The saturation field of a spin-(½, 1, 1, 1) Heisenberg strip with four sites and five triangles per cell

Each cell n ∈ ℤ has spins aₙ, bₙ, cₙ and dₙ of lengths ½, 1, 1 and 1 (ħ = 1), and

H = H₀ − h Sᶻ_total, with H₀ = Σₙ [aₙ·bₙ − 0.25 (aₙ·cₙ + aₙ·dₙ + cₙ·dₙ + cₙ·aₙ₊₁ + dₙ·aₙ₊₁) + bₙ·cₙ + bₙ·dₙ].

Bracket h_sat, the least h at which the polarized state is a ground state.

Upper bounds are rounded up.

The polarized state has ⟨H₀⟩ = 1/2 − 4 × 0.25 × 1/2 + 2 × 1 − 0.25 × 1 = 1.75 per cell. A magnon (one spin lowered by a step) of momentum k costs an eigenvalue of h + T, where the Hermitian matrix T has

T_aa = 0, T_bb = −2.5, T_cc = −0.5, T_dd = −0.5, T_ab = 0.5√2, T_ac = −0.125√2 (1 + e^(−ik)), T_ad = −0.125√2 (1 + e^(−ik)), T_bc = 1, T_bd = 1, T_cd = −0.25.

With u = cos k, det(h + T) = (h − 0.25)(h³ − 3.25h² − 0.125uh − 0.75h − 0.1875u + 0.1875). This is h(h − 3.5)(h − 0.25)(h + 0.25) at k = 0 and (h − 0.25)(h³ − 3.25h² − 0.625h + 0.375) at k = π. Over all k, the largest root in h occurs at k = 0. Below it a magnon lowers the energy, so h_sat ≥ h₁ = 3.5, where det(h + T) = −(65/32)(u − 1).

For each spin let ν = s − Sᶻ and β = S⁺/√(2s). Then, summing the quadratic form over sites, H = const + β†(h + T)β + V, with

V = Σₙ [ν(aₙ)ν(bₙ) − 0.25 [ν(aₙ)ν(cₙ) + ν(aₙ)ν(dₙ) + ν(cₙ)ν(dₙ) + ν(cₙ)ν(aₙ₊₁) + ν(dₙ)ν(aₙ₊₁)] + ν(bₙ)ν(cₙ) + ν(bₙ)ν(dₙ) + (h − 2.5) ν(bₙ)(ν(bₙ) − 1)/2 + (h − 0.5) ν(cₙ)(ν(cₙ) − 1)/2 + (h − 0.5) ν(dₙ)(ν(dₙ) − 1)/2].

At h = 3.5, with |A|² = A†A, β†(h + T)β = Σₙ [(1/2) |a⁺ₙ + b⁺ₙ + c⁺ₙ + d⁺ₙ|² + (1/64) |5a⁺ₙ − 8c⁺ₙ + 5d⁺ₙ + a⁺ₙ₊₁|² + (13/192) |5a⁺ₙ − 3d⁺ₙ + a⁺ₙ₊₁|² + (5/12) |a⁺ₙ − a⁺ₙ₊₁|²]. Magnons attract through ν(aₙ)ν(cₙ), ν(aₙ)ν(dₙ), ν(cₙ)ν(dₙ), ν(cₙ)ν(aₙ₊₁) and ν(dₙ)ν(aₙ₊₁), so h₁ might not suffice.

From above, H is the sum of the translates of

K = a₁·b₁ − (1/4) (a₁·c₁ + a₁·d₁ + c₁·d₁ + c₁·a₂ + d₁·a₂) + b₁·c₁ + b₁·d₁ − h[(1/2) (aᶻ₁ + aᶻ₂) + bᶻ₁ + cᶻ₁ + dᶻ₁],

whose polarized state lies below all its states with 1, 2, 3 and 4 magnons beyond h ≈ 3.7001, 3.097, 2.316 and 1.774 respectively (no larger number needs more than the highest of these), so h_sat ≤ 3.701. Adding to K the best terms that cancel between translates gives 3.50001.

So 3.5 ≤ h_sat ≤ 3.50001, which is within 0.00001 of h₁. The upper bound comes from K with the best terms added, by a separate certificate that is not printed.

With coupling g on aₙ·cₙ + aₙ·dₙ + cₙ·dₙ + cₙ·aₙ₊₁ + dₙ·aₙ₊₁, the cluster b₁…d₂ confirms each h₁ as h_sat to 0.00001:

g | h₁ | reached at
each of −0.125, −0.375, −0.5, −0.75 and −1 | 3.5 | k = 0